Three-index conditions on a few orbitals: ZnH₂⁻ with Zn–H1 at 2.5 Å, (5e, 6o)

The model geometry is C2v, with these bond lengths in Å: each Zn–H 1.70. Angle: H1–Zn–H2 115°. From there Zn–H1 is set to 2.5 Å, the pieces moving rigidly. H is the Coulomb Hamiltonian of 5 electrons in the 6 natural orbitals of a ²A′ CASSCF/cc-pVDZ solution, with 14 inner orbitals (10 a′, 4 a″) kept full. This finite model is defined by its integrals in double precision, and its lower bounds say nothing about the continuum.

Orbitals (Cs labels; main atomic weights; outer means beyond the valence shells):
1 (a′): σ(Zn–H2); H2 1s 60%, Zn 4s 34%
2 (a′): σ(Zn–H1); H1 1s 69%, Zn 4p 12%
3 (a′): on Zn; Zn 4p 42%, Zn 4s 38%
4 (a′): σ*(Zn–H1); Zn 4p 60%, H1 1s 21%
5 (a′): σ*(Zn–H2); Zn 4p 67%, H2 1s 19%
6 (a″): outer

The determinant Φ with occupations |221000⟩ and unpaired spins up lies at −1778.8998 hartree. E is H's lowest doublet eigenvalue, in millihartree (mEh) from there, and −E will be called the correlation energy. On which orbitals must T1 and T2′ be imposed to mend the DQG lower bound?

Energy bounds are rounded outwards (lower ones down, upper ones up). The gaps and percentages that follow come from the printed numbers.

⟨H⟩ is linear in the one- and two-electron density matrices (the moments), so its minimum under conditions that every state obeys is a lower bound, here certified in interval arithmetic. The minimizing moments are called the optimum. With annihilators a, occupations n = a†a and their total N, ⟨B†B⟩ ≥ 0 for any linear combination B of monomials aa (D), a†a† (Q) or a†a (G). For aaa (T1) or a†aa (T2), the three-electron terms cancel in ⟨B†B + BB†⟩ ≥ 0. T2′ is ⟨B†B + CC†⟩ ≥ 0, where C is of type a†aa and B adds single annihilators to it. With S_z = S = 1/2, the sum rules are ⟨X(N↑ − 3)⟩ = ⟨X(N↓ − 2)⟩ = ⟨XS₊⟩ = 0 for X = 1 or a†a.

Full CI (115 ²A′ functions) gives a state Ψ with the leading weights |221000⟩ 0.949, |201200⟩ 0.021, |202100⟩ 0.0068, |021020⟩ 0.0060, |210200⟩ 0.0026, |021002⟩ 0.0019 and occupations 1.971, 1.933, 1.005, 0.062, 0.024, 0.005. Ψ proves E ≤ −42.3005 and is numerically exact, so a lower bound's gap to that is its own slack. DQG gives E ≥ −43.193 in 0.2 s, a gap of 0.8925 mEh, or 2.1% of the correlation energy.

Restricted to k orbitals, T1 and T2′ are matrices with one row for each operator, or C(2k,3) + 2k C(2k,2) + 2k rows. The DQG optimum, with (uncertified) occupations 1.971, 1.931, 1.005, 0.064, 0.025, 0.005, violates them by over 10⁻⁵ on 6 of the 15 pairs, 16 of the 20 triples and 15 of the 15 quadruples of orbitals. An eigenvalue is the least value of a condition's mean square over B with coefficients of norm 1. Each line below adds the conditions on one of the most violated sets to DQG, or on all sets of a size at once, as separate matrices.
orbitals | rows | lowest eigenvalue | E ≥ | DQG gap closed
{1,2} | 32 | −0.00017 | −43.193 | 0%
{4,6} | 32 | −0.00012 | −43.192 | 0.1%
{3,4,5} | 116 | −0.00088 | −43.163 | 3.4%
{1,2,3} | 116 | −0.00047 | −43.188 | 0.6%
{1,4,5} | 116 | −0.00046 | −43.180 | 1.5%
{1,2,3,4} | 288 | −0.0023 | −42.893 | 34%
{1,3,4,5} | 288 | −0.0023 | −42.949 | 27%
{2,3,4,5} | 288 | −0.0021 | −42.969 | 25%
{1,2,3,5} | 288 | −0.0016 | −43.013 | 20%
all pairs | 480 | – | −43.191 | 0.2%
all triples | 2320 | – | −43.142 | 5.7%
all quadruples | 4320 | – | −42.711 | 54%

Now grow the best of those quadruples, 1 [σ(Zn–H2)], 2 [σ(Zn–H1)], 3 [on Zn] and 4 [σ*(Zn–H1)], by adding each time the orbital that exposes the lowest eigenvalue. The DQG optimum violates T1 on the set. Take B₁ = a₄↓a₃↑a₁↑, B₂ = a₃↓a₃↑a₁↑ and B₃ = a₄↓a₃↑a₂↑ (braces are anticommutators).
rounded mean of | Ψ | DQG
{B₁†, B₁} = n₁↑n₃↑n₄↓ + (1−n₁↑)(1−n₃↑)(1−n₄↓) = 1 − n₁↑ − n₃↑ − n₄↓ + n₁↑n₃↑ + n₁↑n₄↓ + n₃↑n₄↓ | 0.02243 | 0.02070
{B₂†, B₂} = n₁↑n₃↑n₃↓ + (1−n₁↑)(1−n₃↑)(1−n₃↓) | 0.00769 | 0.00859
{B₃†, B₃} = n₂↑n₃↑n₄↓ + (1−n₂↑)(1−n₃↑)(1−n₄↓) | 0.00169 | 0.00199
{B₁†, B₂} = [n₁↑n₃↑ − (1−n₁↑)(1−n₃↑)]a†₄↓a₃↓ = −(1 − n₁↑ − n₃↑)a†₄↓a₃↓ | −0.01224 | −0.01250
{B₁†, B₃} = [n₃↑n₄↓ − (1−n₃↑)(1−n₄↓)]a†₁↑a₂↑ = −(1 − n₃↑ − n₄↓)a†₁↑a₂↑ | 0.00378 | 0.00534
{B₂†, B₃} = [n₃↑ + (1−n₃↑)]a†₁↑a†₃↓a₄↓a₂↑ = a†₁↑a†₃↓a₄↓a₂↑ | −0.00153 | −0.00201
For B = 2B₁ + 2B₂ − 3B₃, the last column gives ⟨B†B + BB†⟩ = 4×0.02070 + 4×0.00859 + 9×0.00199 − 8×0.01250 − 12×0.00534 + 12×0.00201 = −0.00489, against 0.01077 in Ψ.
The DQG optimum violates T2′ on the set. Take B₁ = a†₂↑a₂↓a₁↓ and B₂ = a†₁↑a₂↓a₁↓.
rounded mean of | Ψ | DQG
{B₁†, B₁} = n₁↓(1−n₂↑)n₂↓ + (1−n₁↓)n₂↑(1−n₂↓) = n₂↑ − n₁↓n₂↑ + n₁↓n₂↓ − n₂↑n₂↓ | 0.00036 | 0.00077
{B₂†, B₂} = (1−n₁↑)n₁↓n₂↓ + n₁↑(1−n₁↓)(1−n₂↓) | 0.00037 | 0.00068
{B₁†, B₂} = −[n₁↓n₂↓ − (1−n₁↓)(1−n₂↓)]a†₁↑a₂↑ = (1 − n₁↓ − n₂↓)a†₁↑a₂↑ | −0.00009 | −0.00089
In the last column the cross term's size exceeds the Cauchy–Schwarz limit √(0.00077×0.00068) = 0.00072. For B = B₁ + B₂, ⟨B†B + BB†⟩ = 0.00077 + 0.00068 − 2×0.00089 = −0.00033, against 0.00055 in Ψ. With 288 rows on {1,2,3,4} (0.4 s), E ≥ −42.893: 34% of the DQG gap is closed.

Adding orbital 5 or 6 would expose an eigenvalue of −0.0022 or −0.00028, so 5 [σ*(Zn–H2)] is next. The previous optimum violates T1 on the enlarged set. Take B₁ = a₅↑a₃↑a₂↑, B₂ = a₅↑a₂↑a₁↑ and B₃ = a₄↑a₃↑a₂↑.
rounded mean of | Ψ | optimum
{B₁†, B₁} = n₂↑n₃↑n₅↑ + (1−n₂↑)(1−n₃↑)(1−n₅↑) = 1 − n₂↑ − n₃↑ − n₅↑ + n₂↑n₃↑ + n₂↑n₅↑ + n₃↑n₅↑ | 0.00931 | 0.00819
{B₂†, B₂} = n₁↑n₂↑n₅↑ + (1−n₁↑)(1−n₂↑)(1−n₅↑) | 0.00177 | 0.00205
{B₃†, B₃} = n₂↑n₃↑n₄↑ + (1−n₂↑)(1−n₃↑)(1−n₄↑) | 0.00150 | 0.00156
{B₁†, B₂} = −[n₂↑n₅↑ − (1−n₂↑)(1−n₅↑)]a†₃↑a₁↑ = (1 − n₂↑ − n₅↑)a†₃↑a₁↑ | −0.00370 | −0.00366
{B₁†, B₃} = [n₂↑n₃↑ − (1−n₂↑)(1−n₃↑)]a†₅↑a₄↑ = −(1 − n₂↑ − n₃↑)a†₅↑a₄↑ | 0.00242 | 0.00285
{B₂†, B₃} = −[n₂↑ + (1−n₂↑)]a†₁↑a†₅↑a₄↑a₃↑ = −a†₁↑a†₅↑a₄↑a₃↑ | −0.00075 | −0.00043
For B = 2B₁ + 3B₂ − 3B₃, the last column gives ⟨B†B + BB†⟩ = 4×0.00819 + 9×0.00205 + 9×0.00156 − 12×0.00366 − 12×0.00285 + 18×0.00043 = −0.00513, against 0.00673 in Ψ.
The previous optimum violates T2′ on the enlarged set. Take B₁ = a†₂↓a₅↑a₄↑, B₂ = a†₄↓a₅↑a₂↑, B₃ = a†₃↓a₅↑a₂↑ and B₄ = a†₅↓a₅↑a₂↑.
rounded mean of | Ψ | optimum
{B₁†, B₁} = (1−n₂↓)n₄↑n₅↑ + n₂↓(1−n₄↑)(1−n₅↑) = n₂↓ − n₂↓n₄↑ − n₂↓n₅↑ + n₄↑n₅↑ | 0.95184 | 0.95302
{B₂†, B₂} = n₂↑(1−n₄↓)n₅↑ + (1−n₂↑)n₄↓(1−n₅↑) | 0.03211 | 0.03090
{B₃†, B₃} = n₂↑(1−n₃↓)n₅↑ + (1−n₂↑)n₃↓(1−n₅↑) | 0.01556 | 0.01495
{B₄†, B₄} = n₂↑n₅↑(1−n₅↓) + (1−n₂↑)(1−n₅↑)n₅↓ | 0.00363 | 0.00320
{B₁†, B₂} = −[n₅↑ + (1−n₅↑)]a†₄↑a†₄↓a₂↓a₂↑ = −a†₄↑a†₄↓a₂↓a₂↑ | 0.14440 | 0.14412
{B₁†, B₃} = [n₅↑ + (1−n₅↑)]a†₃↓a†₄↑a₂↓a₂↑ = a†₃↓a†₄↑a₂↓a₂↑ | −0.08096 | −0.08156
{B₁†, B₄} = −[n₅↑ + (1−n₅↑)]a†₄↑a†₅↓a₂↓a₂↑ = −a†₄↑a†₅↓a₂↓a₂↑ | −0.01412 | −0.01611
{B₂†, B₃} = −[n₂↑n₅↑ − (1−n₂↑)(1−n₅↑)]a†₃↓a₄↓ = (1 − n₂↑ − n₅↑)a†₃↓a₄↓ | −0.01085 | −0.01091
{B₂†, B₄} = −[n₂↑n₅↑ − (1−n₂↑)(1−n₅↑)]a†₅↓a₄↓ = (1 − n₂↑ − n₅↑)a†₅↓a₄↓ | −0.00461 | −0.00505
{B₃†, B₄} = −[n₂↑n₅↑ − (1−n₂↑)(1−n₅↑)]a†₅↓a₃↓ = (1 − n₂↑ − n₅↑)a†₅↓a₃↓ | 0.00538 | 0.00549
For B = B₁ − 4B₂ + 6B₃ − 10B₄, the last column gives ⟨B†B + BB†⟩ = 0.95302 + 16×0.03090 + 36×0.01495 + 100×0.00320 − 8×0.14412 − 12×0.08156 + 20×0.01611 + 48×0.01091 − 80×0.00505 − 120×0.00549 = −0.04298, against 0.05084 in Ψ. With 580 rows on {1,2,3,4,5} (1.3 s), E ≥ −42.3414: 95% of the DQG gap is closed.

Orbital 6 [outer] comes last. The previous optimum violates T2′ on the enlarged set. Take B₁ = n₆↓a₁↑, B₂ = n₆↑a₁↑ and B₃ = a†₆↓a₆↑a₂↓.
rounded mean of | Ψ | optimum
{B₁†, B₁} = n₁↑n₆↓ + (1−n₁↑)n₆↓ = n₆↓ | 0.002292 | 0.002325
{B₂†, B₂} = n₁↑n₆↑ + (1−n₁↑)n₆↑ | 0.002292 | 0.002314
{B₃†, B₃} = n₂↓n₆↑(1−n₆↓) + (1−n₂↓)(1−n₆↑)n₆↓ | 0.000000 | −0.000007
{B₁†, B₂} = n₁↑n₆↑n₆↓ + (1−n₁↑)n₆↑n₆↓ = n₆↑n₆↓ | 0.002292 | 0.002307
{B₁†, B₃} = a†₁↑a†₆↓a₆↓a†₆↓a₆↑a₂↓ = a†₁↑a†₆↓a₆↑a₂↓ | 0.000000 | 0.000038
{B₂†, B₃} = a†₆↓a₆↑a₂↓a†₁↑a†₆↑a₆↑ = −a†₁↑a†₆↓a₆↑a₂↓ | 0.000000 | −0.000038
The last column's −0.000007 for B₃ is already impossible, and the cross terms make it worse. For B = B₁ − B₂ − B₃, ⟨B†B + BB†⟩ = 0.002325 + 0.002314 − 0.000007 − 2×0.002307 − 2×0.000038 − 2×0.000038 = −0.000134, against 0.000000 in Ψ. With 1,024 rows on {1,2,3,4,5,6} (2.4 s), E ≥ −42.3035: 99.7% of the DQG gap is closed, and 0.0030 mEh (0.0071% of the correlation energy) is left.

Leaving one orbital out loses part of the full gain, from DQG to T1 and T2′ on all orbitals:
orbital | occupation in Ψ | E ≥ | share of the full gain lost
1 [σ(Zn–H2)] | 1.971 | −42.956 | 73%
2 [σ(Zn–H1)] | 1.933 | −42.908 | 68%
3 [on Zn] | 1.005 | −42.989 | 77%
4 [σ*(Zn–H1)] | 0.062 | −42.946 | 72%
5 [σ*(Zn–H2)] | 0.024 | −42.856 | 62%
6 [outer] | 0.005 | −42.3414 | 4.3%

So 5 of the 6 orbitals, with 57% of the rows, bring 96% of what all 6 gain.